Klein–Gordon levels of a pion bound to a uniformly charged W nucleus, from both sides

In the continuum in three dimensions (ħ = c = 1, unit mass), (E − V)²ψ = (1 − ∇²)ψ with V = −0.54(3 − r²/23.04)/9.6 for r < 4.8 and −0.54/r beyond. This models a fixed nucleus with Z = 74, with rounded parameters and no other forces, and mc² is taken as 139.6 MeV. Bound the lowest positive E for ℓ = 0, ℓ = 1 and ℓ = 2. Errors are relative to the binding energy 1 − E.

Bounds are rounded outwards (lower ones down, upper ones up). Errors come from the printed numbers.

In each sector, and for any φ(r), completing a square gives 1 − ∇² ≥ M = 1 + φ′ + (2ℓ + 2)φ/r − φ². A solution needs (E − V)² ≥ M somewhere, and V ≤ 0, so E ≥ inf L with L = V + √M. From above, a trial energy E < 1 is at or above the level once ⟨(E − V)²⟩ ≥ 1 + ⟨p²⟩ in some state, so any reduced radial function u gives E ≤ ⟨V⟩ + √(1 + ⟨p²⟩ − ⟨V²⟩ + ⟨V⟩²). From a simple start, and with coefficients from convex optimization, each step adds the term that does best and can be rounded and proved in interval arithmetic, with near ties going to the shorter formula. A few of the others, picked by rank, are compared with it, using unrounded and uncertified optima. The tables give L at a few radii, the lower bound's error, and the time to round and prove it. Errors are measured from the middle of a validated node count's interval.

Take ℓ = 0. A point nucleus gives no bound, since 0.54 > 0.5.
1. With φ = 0.3, M = 0.6/r + 0.91 and L ≥ 0.8998, tightest at r ≈ 3.9.
2. Adding r/(100 + r²) removes 89% of the error. That gain would be 91% as large with r e^(−0.1r) and 29% with r/(10 + r). The constant drops out. With φ = 6.84r/(100 + r²), M = 1 + 20.52/(100 + r²) − 60.4656r²/(100 + r²)² and L ≥ 0.9212, tightest at r ≈ 3.7 and 9.9.
A node count gives 0.9238608 < E < 0.9238609.
step | L(1) | L(2.7) | L(4.7) | L(7.7) | L(10) | error | time
1 | 1.0625 | 0.9131 | 0.9038 | 0.9238 | 0.9309 | 32% | 20 ms
2 | 0.9279 | 0.9228 | 0.9237 | 0.9236 | 0.9214 | 3.5% | 50 ms
u = r e^(−0.26r) has ⟨p²⟩ = 0.0676, ⟨V⟩ ≈ −0.10553 and ⟨V²⟩ ≈ 0.01266, so the root is about 1.03251 and E ≤ 0.9270 (4.1%). u = r e^(−0.385√(r² + 25)) has ⟨p²⟩ ≈ 0.0702181, ⟨V⟩ ≈ −0.1100339 and ⟨V²⟩ ≈ 0.0133214, so the root is about 1.0339266 and E ≤ 0.923893 (0.042%). The Schrödinger level, near 0.92503 with its rest mass, is too high by about 1.5%.

Take ℓ = 1. As V ≥ −0.54/r, N = ½ + √(2.25 − 0.2916) ≈ 1.89943 gives E ≥ N/√(N² + 0.2916) ≥ 0.9618 (8.3%).
1. With φ = 0.275, M = 1.1/r + 0.924375 and L ≥ 0.9614, tightest at r ≈ 4.7 and ∞.
2. Adding r e^(−r) removes 72% of the error. That gain would be 53% as large with e^(−0.5r). With φ = 0.262 − 0.5r e^(−r), M = 1.048/r + 0.931356 − 2.5e^(−r) + 0.762r e^(−r) − 0.25r²e^(−2r) and L ≥ 0.96378, tightest at r ≈ 7.8.
3. Adding r e^(−0.5r) removes 34% of the error. That gain would be 96% as large with e^(−r). With φ = 0.265 − 0.493r e^(−r) − 0.015r e^(−0.5r), M = 1.06/r + 0.929775 − 0.075e^(−0.5r) + 0.01545r e^(−0.5r) − 2.465e^(−r) + 0.75429r e^(−r) − 0.000225r²e^(−r) − 0.01479r²e^(−1.5r) − 0.243049r²e^(−2r) and L ≥ 0.9641, tightest at r ≈ 4.6 and 9.5.
A node count gives 0.9647168 < E < 0.9647169.
step | L(3) | L(5.5) | L(9) | L(14) | L(20) | error | time
1 | 0.9895 | 0.9622 | 0.9630 | 0.9629 | 0.9626 | 9.4% | 20 ms
2 | 0.97770 | 0.96421 | 0.96388 | 0.96453 | 0.96484 | 2.7% | 80 ms
3 | 0.97556 | 0.96472 | 0.96411 | 0.96424 | 0.96436 | 1.7% | 0.2 s
u = r² e^(−0.25r) has ⟨p²⟩ = 1/16 = 0.0625, ⟨V⟩ ≈ −0.065345 and ⟨V²⟩ ≈ 0.005183, so the root is about 1.030333 and E ≤ 0.96499 (0.77%). u = r² e^(−0.269√(r² + 9)) has ⟨p²⟩ ≈ 0.0629173, ⟨V⟩ ≈ −0.0658329 and ⟨V²⟩ ≈ 0.0051800, so the root is about 1.0305684 and E ≤ 0.964736 (0.054%).

Take ℓ = 2. As V ≥ −0.54/r, N = ½ + √(6.25 − 0.2916) ≈ 2.94098 gives E ≥ N/√(N² + 0.2916) ≥ 0.983557 (0.15%).
1. With φ = 0.187, M = 1.122/r + 0.965031 and L ≥ 0.9823, tightest at r ≈ 4.7 and ∞.
2. Adding r/(1 + r²) removes 98% of the error. That gain would be 99.5% as large with r/(1 + r). With φ = 0.1805 + 0.061r/(1 + r²), M = 1.083/r + 0.96741975 + 0.427/(1 + r²) − 0.022021r/(1 + r²) − 0.125721r²/(1 + r²)² and L ≥ 0.983555, tightest at r ≈ 16.
A node count gives 0.98358136 < E < 0.98358137.
step | L(6) | L(12) | L(18) | L(26) | L(40) | error | time
1 | 0.9833 | 0.9838 | 0.9836 | 0.9833 | 0.9830 | 7.8% | 20 ms
2 | 0.983584 | 0.983558 | 0.983556 | 0.983558 | 0.983562 | 0.16% | 0.1 s
u = r³ e^(−0.18r) has ⟨p²⟩ = 0.0324, ⟨V⟩ ≈ −0.03238163 and ⟨V²⟩ ≈ 0.00125354, so the root is about 1.01596999 and E ≤ 0.9835884 (0.043%). u = r^3.01 e^(−0.184r) has ⟨p²⟩ ≈ 0.03363149, ⟨V⟩ ≈ −0.03298979 and ⟨V²⟩ ≈ 0.00129995, so the root is about 1.01657261 and E ≤ 0.9835829 (0.0093%).

Without the node counts, the best bounds above put the steps from one of these levels to the next between 5.61 and 6.08 MeV, and between 2.627 and 2.720 MeV.